Ground-state bootstrap of coupled anharmonic modes

On the whole of ℝ², with ħ = 1, H = ½(p_x² + p_y²) + V and
  V = x² + 0.5x⁴ − 2y² + y⁴ + 0.1x²y² − 0.5xy.
Bound the ground energy E₀ on both sides.

Bounds, including derived ones, are rounded outwards (lower ones down, upper ones up). Widths, growth factors and percentages come from the printed numbers, and keep two significant digits.

The ground state is invariant under (x, y) → (−x, −y). The partial derivatives of V are
  V_x = 2x³ + 0.2xy² + 2x − 0.5y
  V_y = 0.2x²y + 4y³ − 0.5x − 4y
Stationarity, ⟨[H, O]⟩ = 0, gives
  O = xp_x: ⟨p_x²⟩ = 2⟨x⁴⟩ + 0.2⟨x²y²⟩ + 2⟨x²⟩ − 0.5⟨xy⟩
  O = yp_y: ⟨p_y²⟩ = 0.2⟨x²y²⟩ + 4⟨y⁴⟩ − 0.5⟨xy⟩ − 4⟨y²⟩
  O = xp_y − yp_x: −1.8⟨x³y⟩ + 3.8⟨xy³⟩ − 0.5⟨x²⟩ − 6⟨xy⟩ + 0.5⟨y²⟩ = 0
So E₀ = ⟨ε⟩, with ε = 1.5x⁴ + 0.3x²y² + 3y⁴ + 2x² − xy − 4y².

Every state has ⟨O†O⟩ ≥ 0, and the ground state also has ⟨O†[H, O]⟩ ≥ 0, as O cannot lower its energy. For O = ∂_x + W, with a polynomial W, these are ⟨P⟩ ≥ 0 and ⟨N⟩ ≥ 0, where
  P = xV_x + W² − W_x, N = ½V_xx − 2WV_x + 0.5|∇W|², and likewise in the other variables.

From below:
  O = ∂_x + 1.7x − 0.2y: P₁ = 2x⁴ + 0.2x²y² + 4.89x² − 1.18xy + 0.04y² − 1.7
  O = ∂_y − 0.2x + 0.5y: P₂ = 0.2x²y² + 4y⁴ + 0.04x² − 0.7xy − 3.75y² − 0.5
  ε − 0.5P₁ − 0.5P₂ = 0.5x⁴ + 0.1x²y² + y⁴ − 0.465x² − 0.06xy − 2.145y² + 1.1
This equals −0.18 + vᵀGv, where the positive pivots of G's Gaussian elimination show that it is a sum of squares:
  v = (y², xy, x², 1), G = [1, 0, 0.02, −1.0725; 0, 0.06, 0, −0.03; 0.02, 0, 0.5, −0.2325; −1.0725, −0.03, −0.2325, 1.28], pivots ≈ 1.0, 0.060, 0.50, 0.026
Hence E₀ ≥ −0.18.

From above:
  O = ∂_x + 2.1x: N₃ = −8.4x⁴ − 0.84x²y² − 5.4x² + 2.1xy + 0.1y² + 3.205
  O = ∂_y + 2.2y: N₄ = −0.88x²y² − 17.6y⁴ + 0.1x² + 2.2xy + 23.6y² + 0.42
  −ε − 0.279N₃ − 0.172N₄ = 0.8436x⁴ + 0.08572x²y² + 0.0272y⁴ − 0.5106x² + 0.0357xy − 0.0871y² − 0.966435
This equals −1.11 + vᵀGv:
  v = (y², xy, x², 1), G = [0.0272, 0, 0.03, −0.04355; 0, 0.02572, 0, 0.01785; 0.03, 0, 0.8436, −0.2553; −0.04355, 0.01785, −0.2553, 0.143565], pivots ≈ 0.027, 0.026, 0.81, 0.0084
Hence E₀ ≤ 1.11.

Give weight 1 to x and y and weight 2 to each momentum. Both conditions, for all O up to a total weight, and stationarity, for products of two such O, form a semidefinite program in the moments. Its least and greatest ⟨H⟩ bound E₀, and its duals are checked exactly. The width between the bounds is relative to the zero-point energy, E₀ − min V ≈ 1.77.

constraints | free moments | lower | upper | width | seconds
⟨V⟩ with position moments only | 8 | −1.0563 | none | — | 0.02
weight 2, without ⟨O†[H, O]⟩ ≥ 0 | 7 | −0.13 | none | — | 0.02
weight 2 (8 operators) | 7 | −0.13 | 1.05 | 0.67 | 0.05
weight 3 (16 operators) | 15 | 0.674 | 0.93 | 0.14 | 0.08
weight 4 (30 operators) | 24 | 0.70960 | 0.781 | 0.040 | 0.2
weight 5 (50 operators) | 39 | 0.7099896 | 0.71016 | 9.6×10⁻⁵ | 0.7
weight 6 (80 operators) | 55 | 0.70999483 | 0.70999586 | 5.8×10⁻⁷ | 3
weight 7 (120 operators) | 79 | 0.70999495 | 0.70999496 | 5.6×10⁻⁹ | 13

Trial states give E₀ ≤ 0.724 (Hartree product) and E₀ ≤ 0.70999496 (44 oscillator states a variable). The bootstrap's upper bound passes the first at weight 5.

With constraints left out at weight 5, each bound's distance from the opposite end of the best interval, [0.70999495, 0.70999496], grows by the factor in brackets:

restriction | lower | upper
no O above weight 2 mixes variables | 0.70957 (×79) | 0.7150 (×30)
⟨O†O⟩ only without momenta | 0.7086 (×260) | 0.727 (×100)
⟨O†[H, O]⟩ ≥ 0 only to weight 4, stationarity kept | 0.70960 (×74) | 0.781 (×430)
⟨O†O⟩ only to weight 4 | 0.709944 (×9.5) | 0.721 (×67)
no O of weight 5 acts on x | 0.709955 (×7.5) | 0.7127 (×16)

The same constraints bound other means. The further columns are uncertified.

mean of | certified at weight 5 | a loose optimum at weight 2, without ⟨O†[H, O]⟩ ≥ 0 | Hartree product state
x² | [0.26919, 0.26920] | 0.32 | 0.26
y² | [0.58044, 0.58055] | 1.06 | 0.57
xy | [0.05529, 0.05532] | 0.15 | 0 within 10⁻⁴
x⁴ | [0.20534, 0.20536] | 0.10 | 0.20
p_x² | [0.95287, 0.95289] | 0.84 | 0.95

O = 0.22x + y − 0.01x³ − 0.06xy² has zero mean, ⟨O[H, O]⟩ ≤ 0.511 and ⟨O²⟩ ≥ 0.6049, so E₁ − E₀ ≤ 0.845 (diagonalization gives 0.777). A Gaussian with variances 0.26 and 0.44 gives E₀ ≤ 0.839, above the best upper bound by 7.3% of the zero-point energy. The harmonic approximation min V + ½Σω, with min V ≈ −1.056 and ω ≈ 1.57, 2.89, gives 1.174, which is provably too high.